Rydberg blockade on a 14-site patch of the maple-leaf lattice, at detuning Δ = 0.5

14 atoms sit on a triangular grid of spacing 1 (dots are empty):
   1   .   .
 .   2   3
   4   5   6
 7   8   .
   9  10  11
 .  12  13
  14   .   .
A radius of 1.3 blockades 23 pairs: 1–2, 2–3, 2–4, 2–5, 3–5, 3–6, 4–5, 4–7, 4–8, 5–6, 5–8, 7–8, 7–9, 8–9, 8–10, 9–10, 9–12, 10–11, 10–12, 10–13, 11–13, 12–13, 12–14. No such pair may be doubly excited. In units of half the Rabi frequency, H = −Σ σˣᵢ − Δk on the allowed configurations, where k counts excited atoms and Δ = 0.5. Bound the lowest energy E₀.

Bounds, including those on Hψ/ψ, ⟨k⟩ and the cliques' levels, are rounded outwards (lower ones down, upper ones up). Widths come from the printed bounds.

Keeping the blockade only inside the cliques {1,2}, {3,5,6}, {4,7,8}, {9,10,12}, {11,13}, {14} enlarges the space, which can only lower the energy. Each clique is then a superatom whose drive grows as √size, with lowest level −(0.5 + √(0.25 + 4×3))/2 = −2, −(0.5 + √(0.25 + 4×2))/2 > −1.687 and −(0.5 + √(0.25 + 4×1))/2 > −1.281, so E₀ ≥ −3×2 − 2×1.687 − 1.281 = −10.655.

Off-diagonal elements are ≤ 0, so E₀ ≥ min Hψ/ψ for any ψ > 0 (Barta). The N(k) configurations with k excitations leave at most F(k) atoms free to be excited. Take ψ = 0.74ᵏ. Then Hψ/ψ (last column) is lowest for an excited set that leaves the most free:
k | N | such a set | its free atoms | F | −k/0.74 − 0.5k − 0.74F ≥
0 | 1 | {} | {1…14} | 14 | −10.36
1 | 14 | {1} | {3…14} | 12 | −10.74
2 | 68 | {1,14} | {3…11,13} | 10 | −11.11
3 | 143 | {1,3,14} | {4,7…11,13} | 7 | −10.74
4 | 137 | {1,3,4,14} | {9,10,11,13} | 4 | −10.37
5 | 53 | {1,3,4,9,14} | {11,13} | 2 | −10.74
6 | 4 | {1,3,4,9,11,14} | {} | 0 | −11.11
So this ψ gives E₀ ≥ −11.11. From above, ψ = 0.75ᵏ weights the rows by N×0.5625ᵏ ≈ 1, 7.88, 21.5, 25.5, 13.7, 2.98, 0.127. The unrounded weights give ⟨k⟩ ≥ 2.722, so E₀ ≤ −(0.5 + 2/0.75)⟨k⟩ ≤ −8.61.

Now let ψ be any function of k. Barta gives E₀ ≥ −10.71 if every ratio r(k) = ψ(k+1)/ψ(k) has F(k)r(k) ≤ 10.71 − 0.5k − k/r(k−1). Rounding each down:
  r(0) = 10.71/14 → 0.765
  r(1) = (10.71 − 0.5 − 1/0.765)/12 → 0.741
  r(2) = (10.71 − 1 − 2/0.741)/10 → 0.701
  r(3) = (10.71 − 1.5 − 3/0.701)/7 → 0.704
  r(4) = (10.71 − 2 − 4/0.704)/4 → 0.757
  r(5) = (10.71 − 2.5 − 5/0.757)/2 → 0.802
and finally 10.71 − 3 − 6/0.802 ≈ 0.23 ≥ 0. This is a tridiagonal eigenproblem with squared off-diagonals (k+1)F(k) = 14, 24, 30, 28, 20, 12. Rayleigh's upper bound replaces F(k) by its mean (k+1)N(k+1)/N(k), giving 14, 2²×68/14 ≈ 19.4, 3²×143/68 ≈ 18.9, 4²×137/143 ≈ 15.3, 5²×53/137 ≈ 9.67, 6²×4/53 ≈ 2.72.

Or each excited atom brings its own factor:
atoms | neighbours | factor | true occupation ≈
1, 14 | 1: {2} | 0.99 | 0.54
6, 11 | 6: {3,5} | 0.74 | 0.30
3, 13 | 3: {2,5,6} | 0.74 | 0.21
7 | 7: {4,8,9} | 0.58 | 0.12
2, 12 | 2: {1,3,4,5} | 0.63 | 0.05
4, 9 | 4: {2,5,7,8} | 0.84 | 0.29
5, 10 | 5: {2,3,4,6,8} | 0.52 | 0.05
8 | 8: {4,5,7,9,10} | 0.58 | 0.07
Of the 420 configurations, none is worse than the first of these three:
  {1,4,6,9,11,14} excited, none free: −3 − 2/0.99 − 2/0.84 − 2/0.74 ≥ −10.104
  {1,3,4,9,11,14} excited, none free: −3 − 2/0.99 − 2/0.74 − 2/0.84 ≥ −10.104
  {1,3,4,9,13,14} excited, none free: −3 − 2/0.99 − 2/0.74 − 2/0.84 ≥ −10.104
So E₀ ≥ −10.104, against −11.11 with one factor.

Barta's and Rayleigh's bounds, each optimized separately, with parameters counted after symmetry and widths relative to the 6.0464 that driving provably gains below −3:
  ψ(k), from the two tridiagonal eigenvalues (6 parameters): [−10.7024, −8.6495], 34%
  a factor per excited atom (8 parameters): [−10.0919, −9.0121], 18%
  × a function of k (13 parameters): [−9.6866, −9.0174], 11%
  × a factor per free atom (19 parameters): [−9.1883, −9.0442], 2.4%
  × pair factors at distance 2 in the blockade graph (30 parameters, 0.1 s): [−9.1247, −9.0448], 1.3%
  eigenvector (all 420 configurations): [−9.0465, −9.0464]

Elsewhere ψ(k) gives [−3.15, −2.88] at Δ = −4, [−9.19, −7.40] at Δ = 0, [−16.60, −14.09] at Δ = 2 and [−120.60, −120.13] at Δ = 20. For large Δ the ends approach −6Δ − 12/Δ and −6Δ − 2.72/Δ.